A donor with mass ratio 5 in a cavity of radius 3: a lower bound from the local energy, built term by term

An electron moves at distance r from a charge 1 fixed at the origin, and at distance ρ from the z axis. Its mass is 5 along z and 1 across, so throughout, the z terms of ∇² and of products of gradients are divided by 5. A hard wall confines it to r ≤ 3. E is the ground-state energy. In the crystal's effective atomic units
  H = −∇²/2 + V, with V = −1/r.
A large variational calculation gives E ≈ −0.774256 (computed). The task is to prove a lower bound without a basis set.

The configurations are 0 ≤ ρ ≤ r ≤ 3. The lowest state is unique and has no nodes, so it is a function of r and ρ. With Δ = ∇²,
  |∇r|² = 1/5 + 4ρ²/(5r²), |∇ρ|² = 1, ∇r·∇ρ = ρ/r, Δr = 2/r − 4ρ²/(5r³), Δρ = 1/ρ.

The local energy of φ = exp(−S) is
  W = Hφ/φ = V + ΔS/2 − |∇S|²/2.
For any state ψ of this form, integration by parts gives ⟨ψ|H − W|ψ⟩ = ∫|∇ψ − ψ∇φ/φ|²/2 ≥ 0, so E ≥ inf W (Barta's inequality). Here S must be finite inside the region. It may have cusps, but no kink across a surface, which would add a delta function to W. W is concave in the coefficients of S, so optimizing them is a convex problem with one constraint for each configuration, and only a few constraints are active. Adding a multiple of f to S changes W at the rate Δf/2 − ∇S·∇f. It can raise the best bound by at most its coefficient times the sum of these rates, weighted by the active constraints' Lagrange multipliers. Limits are for ε → 0⁺. Where W diverges, the constraint is that its leading coefficient is not negative, and the rates are those of that coefficient. The rates use the printed coefficients. Multipliers and optimized values are only computed. The multipliers add up to 1, apart from those where W diverges, and negligible ones are left out. “Proved” means that W ≥ the bound, with its denominators cleared, was verified rigorously for all configurations by Bernstein subdivision. Proved bounds are rounded down, and the gaps and their percentages come from the bounds and E as printed.

Start with S = αr + β ln(9 − r²), for which
  W = (α − 1)/r − 2αρ²/(5r³) − 11β/(5(9 − r²)) − 2βr²/(5(9 − r²)²) − 8βρ²/(5(9 − r²)²) − (α − 2βr/(9 − r²))²/10 − 2ρ²(α − 2βr/(9 − r²))²/(5r²).
With β = 0 and α = 1.67, E ≥ −1.4 is proved, which leaves a gap of 0.63 to the computed E.
At the optimum, the active constraints are:
  (1) r = 1, ρ = 1 (perpendicular to the axis): W = −α²/2 + αβ/4 − β²/32 + 3α/5 − 49β/160 − 1, multiplier 1
  (2) r = ε, ρ = ε (at the origin, perpendicular to the axis): εW → 3α/5 − 1, multiplier 1.8
  (3) r = 3 − ε, ρ = 0 (at the wall, along the axis): ε²W → −β²/10 − β/10, multiplier 1.1
Constraint (1) lies on r = ρ, where
  W = (3α − 5)/(5ρ) − 11β/(5(9 − ρ²)) − 2βρ²/(9 − ρ²)² − (α − 2βρ/(9 − ρ²))²/2.

Each new term comes from a scan of simple ones, with constants sized from the variational wave function. Every candidate in turn is added, with all the coefficients roughly optimized, and one is picked by how much of the gap it closes, with a penalty for a long Δf. The other candidates shown are sampled afterwards, favouring those that gain, but leaving out any that beat it or nearly tie. Pairs of the candidates shown are tried too, though some may be skipped. A pair is kept only if it looks clearly better than those tried that include the term picked and have no tiny coefficient. The search also tries dropping a term that it added earlier, or changing any constant in it. These tries are reported only when they are adopted.

Round 1. About 60 candidates are tried for a term γf, including these:
  f = ρ²/(r(1 + r)), Δf = 4/(r(1 + r)) − 28ρ²/(5r³(1 + r)) + 12ρ⁴/(5r⁵(1 + r)) − 28ρ²/(5r²(1 + r)²) + 12ρ⁴/(5r⁴(1 + r)²) + 2ρ²/(5r(1 + r)³) + 8ρ⁴/(5r³(1 + r)³).
  f = ln(0.5 + r² − ρ²), Δf = 2/(5(0.5 + r² − ρ²)) − 4r²/(5(0.5 + r² − ρ²)²) + 4ρ²/(5(0.5 + r² − ρ²)²).
  f = ρ³/r², Δf = 9ρ/r² − 74ρ³/(5r⁴) + 32ρ⁵/(5r⁶).
  f = r³, Δf = 36r/5 + 12ρ²/(5r).
  f = ρ²/(r(3 + r)), Δf = 4/(r(3 + r)) − 28ρ²/(5r³(3 + r)) + 12ρ⁴/(5r⁵(3 + r)) − 28ρ²/(5r²(3 + r)²) + 12ρ⁴/(5r⁴(3 + r)²) + 2ρ²/(5r(3 + r)³) + 8ρ⁴/(5r³(3 + r)³).
Two more from the sample are left out, because their weighted sums of rates are unreliable.
With all the coefficients optimized again:
  f | rates at (1), (2), (3) | weighted sum | best γ | bound
  ρ²/(r(1 + r)) | −0.49, 0.4, 0 | 0.23 | no gain (meaning under about 1% of what is left to gain)
  ln(0.5 + r² − ρ²) | 0.4, 0, 0 | 0.4 | 0.18 | −1.35
  ρ³/r² | −1.4, 0.3, 0 | −0.86 | −0.45 | −1.04
  r³ | −0.21, 0, 0 | −0.21 | no gain
  ρ²/(r(3 + r)) | −0.298, 0.133, 0 | −0.059 | no gain
Keep ρ³/r², so that S = αr + β ln(9 − r²) + γρ³/r².
With γ = −0.45, β = 0 and α = 1.9, E ≥ −1.05 is proved, which leaves a gap of 0.28.
At the optimum, the active constraints are:
  (1) r = 2.38, ρ = 2.38 (perpendicular to the axis): multiplier 0.82
  (2) r = 2.7, ρ = 2.7 (perpendicular to the axis): multiplier 0.18
  (3) r = 1.5ε, ρ = ε (at the origin, at 42° to the axis): εW → 74α/135 + 2986γ/3645 − 2/3, multiplier 1.3
  (4) r = ε, ρ = ε (at the origin, perpendicular to the axis): εW → 0.6α + 0.3γ − 1, multiplier 0.78

Round 2. About 60 candidates are tried for a term δf, including these:
  f = ρ³/(0.3 + r), Δf = 9ρ/(0.3 + r) − 8ρ³/(r(0.3 + r)²) + 4ρ⁵/(5r³(0.3 + r)²) + 8ρ⁵/(5r²(0.3 + r)³) + 2ρ³/(5(0.3 + r)³).
  f = ρ⁴/r², Δf = 16ρ²/r² − 94ρ⁴/(5r⁴) + 32ρ⁶/(5r⁶).
  f = ρ³/(0.3 + r)², Δf = 9ρ/(0.3 + r)² − 16ρ³/(r(0.3 + r)³) + 8ρ⁵/(5r³(0.3 + r)³) + 24ρ⁵/(5r²(0.3 + r)⁴) + 6ρ³/(5(0.3 + r)⁴).
  f = ρ³/r, Δf = 9ρ/r − 38ρ³/(5r³) + 12ρ⁵/(5r⁵).
  f = ρ⁶/r⁵, Δf = 36ρ⁴/r⁵ − 64ρ⁶/r⁷ + 28ρ⁸/r⁹.
  f = ρ³/(3 + r)², Δf = 9ρ/(3 + r)² − 16ρ³/(r(3 + r)³) + 8ρ⁵/(5r³(3 + r)³) + 24ρ⁵/(5r²(3 + r)⁴) + 6ρ³/(5(3 + r)⁴).
With all the coefficients optimized again:
  f | rates at (1), (2), (3), (4) | weighted sum | best δ | bound
  ρ³/(0.3 + r) | −4.6, −5.5, 0, 0 | −4.8 | −0.23 | −1.001
  ρ⁴/r² | −5.1, −6.0, 0, 0 | −5.3 | −0.18 | −0.948
  ρ³/(0.3 + r)² | −1.2, −1.3, 0, 0 | −1.2 | −0.21 | −0.937
  ρ³/r | −5.0, −5.9, 0, 0 | −5.2 | −0.20 | −0.956
  ρ⁶/r⁵ | −1.45, −1.45, 0.862, 0 | −0.33 | −0.027 | −1.033
  ρ³/(3 + r)² | −0.44, −0.52, 0, 0 | −0.45 | no gain
Keep ρ³/(0.3 + r)², so that S = αr + β ln(9 − r²) + γρ³/r² + δρ³/(0.3 + r)².
With δ = −0.2, γ = −0.64, β = −0.04 and α = 2.21, E ≥ −0.939 is proved, which leaves a gap of 0.16.
At the optimum, the active constraints are:
  (1) r = 0.51, ρ = 0.51 (perpendicular to the axis): multiplier 0.55
  (2) r = 0.32, ρ = 0.21 (at 41° to the axis): multiplier 0.23
  (3) r = 2.2, ρ = 2.2 (perpendicular to the axis): multiplier 0.22

Round 3. About 60 candidates are tried for a term ηf, including these:
  f = ρ³/(3 + r), Δf = 9ρ/(3 + r) − 8ρ³/(r(3 + r)²) + 4ρ⁵/(5r³(3 + r)²) + 8ρ⁵/(5r²(3 + r)³) + 2ρ³/(5(3 + r)³).
  f = rρ², Δf = 4r + 6ρ²/r − 4ρ⁴/(5r³).
  f = ln(0.5 + r² − ρ²).
  f = ln(0.3 + r), Δf = 2/(r(0.3 + r)) − 4ρ²/(5r³(0.3 + r)) − 1/(5(0.3 + r)²) − 4ρ²/(5r²(0.3 + r)²).
With all the coefficients optimized again:
  f | rates at (1), (2), (3) | weighted sum | best η | bound
  ρ³/(3 + r) | 0.28, 0.24, −2.1 | −0.25 | −0.17 | −0.911
  rρ² | 1.2, 0.89, −11 | −1.6 | −0.037 | −0.911
  ln(0.5 + r² − ρ²) | 0.4, −0.055, 0.4 | 0.30 | 0.20 | −0.898
  ln(0.3 + r) | −1.1, 2.1, −0.54 | −0.24 | −0.079 | −0.925
Keep ln(0.5 + r² − ρ²), so that S = αr + β ln(9 − r²) + γρ³/r² + δρ³/(0.3 + r)² + η ln(0.5 + r² − ρ²).
With η = 0.2, δ = −0.15, γ = −0.575, β = −0.01 and α = 2.08, E ≥ −0.9 is proved, which leaves a gap of 0.13.
At the optimum, the active constraints are:
  (1) r = 2.4, ρ = 2.33 (at 76° to the axis): multiplier 0.42
  (2) r = 0.35, ρ = 0.35 (perpendicular to the axis): multiplier 0.35
  (3) r = 0.41, ρ = 0.27 (at 41° to the axis): multiplier 0.23
  (4) r = 1.6ε, ρ = ε (at the origin, at 39° to the axis): εW → 135α/256 + 13425γ/16384 − 5/8, multiplier 0.14

Round 4. About 60 candidates are tried for a term ζf, including these:
  f = ρ⁴/r, Δf = 16ρ²/r − 48ρ⁴/(5r³) + 12ρ⁶/(5r⁵).
  f = rρ².
  f = ln(3 + r), Δf = 2/(r(3 + r)) − 4ρ²/(5r³(3 + r)) − 1/(5(3 + r)²) − 4ρ²/(5r²(3 + r)²).
  f = ln(0.05 + r² − ρ²), Δf = 8(1 − 20r² + 20ρ²)/(1 + 20r² − 20ρ²)².
With all the coefficients optimized again:
  f | rates at (1), (2), (3), (4) | weighted sum | best ζ | bound
  ρ⁴/r | −10, 1.0, 0.97, 0 | −3.6 | −0.026 | −0.879
  rρ² | −11, 1.1, 1.1, 0 | −4.0 | −0.039 | −0.873
  ln(3 + r) | −0.21, 0.043, 0.33, 0.18 | 0.028 | 2.2 | −0.888
  ln(0.05 + r² − ρ²) | −1.0, 4, −2.2, 0 | 0.47 | 0.015 | −0.894
Keep rρ², so that S = αr + β ln(9 − r²) + γρ³/r² + δρ³/(0.3 + r)² + η ln(0.5 + r² − ρ²) + ζrρ².
With ζ = −0.04, η = 0.14, δ = −0.23, γ = −0.576, β = −0.9 and α = 2.085, E ≥ −0.877 is proved, which leaves a gap of 0.10.

In all, S = 2.085r − 0.9 ln(9 − r²) − 0.576ρ³/r² − 0.23ρ³/(0.3 + r)² + 0.14 ln(0.5 + r² − ρ²) − 0.04rρ²
gives E ≥ −0.877. The gap is 16% of the first one. Optimized, all the terms give −0.873, and leaving out one that was added earlier would give:
  without ρ³/r²: −1.20
  without ρ³/(0.3 + r)²: −0.936
  without ln(0.5 + r² − ρ²): −0.911